Error bounds on the quadrupole moment Θ_xx of difluorocarbene

Difluorocarbene, CF₂, lies in the yz plane, with z pointing from C along the bisector of its two equal bonds. It has C–F = 1.30 Å and ∠FCF = 105°. Ĥ is the Coulomb Hamiltonian of 16 electrons (8 more are frozen) in 11 orbitals: 2b₂² 4a₁² 3b₂² 5a₁² 1b₁² 1a₂² 4b₂² 6a₁² of Hartree–Fock (RHF) in cc-pVDZ, and the 3 virtual combinations closest to the STO-3G space. Its rounded integrals define a finite-basis problem, not the continuum one. Energies are in mEh, with totals counted from E(RHF) = −236.673 Eh. The Fock levels are 2b₂ −1668 (88% on F), 4a₁ −961 (76% on F), 3b₂ −823 (82% on F), 5a₁ −795 (85% on F), 1b₁ −774 (84% on F), 1a₂ −693 (100% on F), 4b₂ −679 (100% on F), 6a₁ −472 (77% on C), 2b₁ 153 (84% on C), 5b₂ 521 (71% on C) and 7a₁ 574 (64% on C). Percentages are uncertified weights of orbitals on sets of like atoms and, below, of vectors in excitations i → a of the RHF determinant (only the largest are listed).

ψ is the lowest of 2351 ¹A₁ states (in C₂v), and A is the quadrupole moment Θ_xx, ½Σq(3x² − r²) over all charges q, about the centre of nuclear charge (in ea₀²). Operators are projected on these states. Enclose ⟨A⟩ in ψ from the means E, a and standard deviations σ, Δ of Ĥ, A in trial states φ: Ritz vectors in the Hartree–Fock determinant's Krylov spaces. A sharp floor under the second level may be used. Bounds are rounded outwards. Widths are taken from the printed bounds; other table entries, intermediate steps and diagnostics use unrounded values.

As an exception, ratios quoted in the text come from the printed numbers. Bounds on sin θ are rounded up, and the worst-case cos θ down.

The one-electron matrix of A has the rounded eigenvalues −0.51, 0.04, 0.89, 1.34, 1.37, 1.43, 1.88, 2.18, 2.29, 2.75, 3.31, and the nuclei and frozen electrons add −27.33. Filling the unrounded ones from either end with 8 pairs gives A₋ = −10.1 ≤ A ≤ A₊ = 5.8. Shell by shell, RHF gives −27.329 (nuclei and frozen electrons) + 2×1.731 (2b₂) + 2×2.143 (4a₁) + 2×2.211 (3b₂) + 2×2.070 (5a₁) + 2×0.891 (1b₁) + 2×1.341 (1a₂) + 2×2.390 (4b₂) + 2×1.937 (6a₁) ≈ 2.10. The determinant's Δ² = 2×1.07² (4a₁ → 7a₁) + 2×0.866² (1b₁ → 2b₁) + 2×0.469² (3b₂ → 5b₂) + 2×0.333² (6a₁ → 7a₁) + … ≈ 2.12², and its σ² = 387² is 9.1% 3b₂ 1b₁ → 2b₁ 5b₂, 7.1% 4a₁ 3b₂ → 5b₂ 7a₁ and 6.0% 4a₁ 1b₁ → 2b₁ 7a₁. The second ¹A₁ level (85% 6a₁² → 2b₁²), rounded down, is β = 376. A verified Cholesky factorization of Ĥ − β plus a rank-one term proves that only ψ lies below it (this step needs the whole matrix, and is not timed below).

Write ψ = φ cos θ + χ sin θ, with χ ⊥ φ. Any admixture of levels above β adds to the spread of φ's energy, so (Temple, Eckart) tan θ ≤ σ/(β − E), which for Krylov 2 is 178.5/(376 + 66.0): at worst, sin θ = 0.375 and cos θ = 0.9270. If B ⪰ 0 has mean b in φ, Cauchy–Schwarz gives ⟨B⟩ ≥ ⟨ψ|B|φ⟩²/b ≥ (b cos θ − Δ sin θ)²/b for a positive bracket (Weinhold). Here a = 2.05 and Δ = 1.970. For B = A + 10.1 the bracket is 12.15×0.9270 − 1.970×0.375 = 10.52, so ⟨A⟩ ≥ −10.1 + 10.52²/12.15 ≈ −1.0. For B = 5.8 − A the bracket is 3.75×0.9270 − 1.970×0.375 = 2.74, so ⟨A⟩ ≤ 5.8 − 2.74²/3.75 < 3.9.

The same steps for each trial state, with the milliseconds taken to find it, give:
φ | dimension | ms | E | σ | a | Δ | sin θ ≤ | lower | upper
RHF | 1 | <0.1 | 0.0 | 387 | 2.10 | 2.12 | 0.718 | −6.2 | 5.5
Krylov 2 | 2 | 12 | −66.0 | 178 | 2.05 | 1.97 | 0.375 | −1.0 | 3.9
Krylov 4 | 4 | 30 | −79.2 | 86.3 | 1.92 | 1.98 | 0.187 | 0.7 | 2.8
Krylov 6 | 6 | 43 | −81.8 | 47.9 | 1.81 | 2.02 | 0.105 | 1.26 | 2.27
Krylov 8 | 8 | 56 | −82.7 | 26.1 | 1.76 | 2.03 | 0.0570 | 1.49 | 2.01
Krylov 12 | 12 | 78 | −82.9 | 4.26 | 1.754 | 2.03 | 0.00929 | 1.715 | 1.793
Krylov 16 | 16 | 100 | −82.9 | 0.720 | 1.755 | 2.03 | 0.00157 | 1.748 | 1.762
Krylov 24 | 24 | 150 | −82.9 | 0.0362 | 1.75483 | 2.03 | 7.89×10⁻⁵ | 1.75450 | 1.75516

The RHF value, 2.100885, is first excluded by Krylov 8, and Krylov 24 proves that correlation in this space lowers ⟨A⟩ by 0.34572 to 0.34639 ea₀². ⟨A⟩ is positive, as Krylov 4 is the first to prove. The width at Krylov 24 is 0.19% of 0.346, the distance from RHF's 2.101 to the uncertified true 1.755.

Diagonalization (uncertified) gives E₀ = −82.95 and ⟨A⟩ = 1.754848, and locates the slack. For some of the trial states, the table compares the bound on sin θ that an exact E₀ would allow with the true value, and then shows what the error χ is made of and how much it changes ⟨A⟩:
φ | E − E₀ | Eckart's √((E − E₀)/(β − E₀)) | true sin θ | χ | unsigned cosine of χ and (A − a)φ | linear term, sin 2θ ⟨χ, Aφ⟩ | ⟨A⟩ − a
Krylov 2 | 17 | 0.20 | 0.14 | 56% doubles | 0.49 | −0.26 | −0.30
Krylov 4 | 3.8 | 0.091 | 0.073 | 51% doubles | 0.53 | −0.15 | −0.16
Krylov 6 | 1.1 | 0.049 | 0.039 | 49% doubles | 0.35 | −0.055 | −0.059
Krylov 8 | 0.27 | 0.025 | 0.018 | 56% doubles | 0.092 | −0.0067 | −0.0074
Krylov 12 | 0.0062 | 0.0037 | 0.0024 | 71% doubles | 0.082 | 0.00078 | 0.00077

At Krylov 4, the bound on sin θ is 2.6 times the truth: it allows for an error only 459 above E₀, while the root-mean-square excitation is 1180.

With Krylov 24's sin θ ≤ 7.89×10⁻⁵, other observables are bounded too:
observable | range | RHF | a | Δ | lower | upper
inverse-distance sum at F, Σ1/r over the active electrons, with r measured from the F nucleus, averaged over the 2 such atoms (in a₀⁻¹) | [9.41, 12.31] | 11.0815 | 11.05241 | 0.398 | 11.05234 | 11.05247
dipole moment μ_z, Σqz over all charges q, about the centre of nuclear charge (in D) | [−11.4, 20.9] | 0.2765 | 0.49386 | 3.08 | 0.49337 | 0.49435

Varying ∠FCF, with new orbitals, Krylov 24 gives:
∠FCF | β − E | σ | sin θ ≤ | range | a | Δ | lower | upper
90° | 492 | 0.0167 | 3.40×10⁻⁵ | [−8, 5.9] | 1.69998 | 1.76 | 1.69986 | 1.70011
105° | 459 | 0.0362 | 7.89×10⁻⁵ | [−10.1, 5.8] | 1.75483 | 2.03 | 1.75450 | 1.75516
120° | 401 | 0.0588 | 0.000147 | [−12.7, 6.1] | 1.7633 | 2.35 | 1.7626 | 1.7641
140° | 287 | 0.136 | 0.000473 | [−15.5, 6.7] | 1.6370 | 2.72 | 1.6344 | 1.6396
160° | 132 | 2.36 | 0.0179 | [−17.3, 7.1] | 1.29 | 2.92 | 1.17 | 1.40

So ⟨A⟩ is higher at 120° than at any other value shown.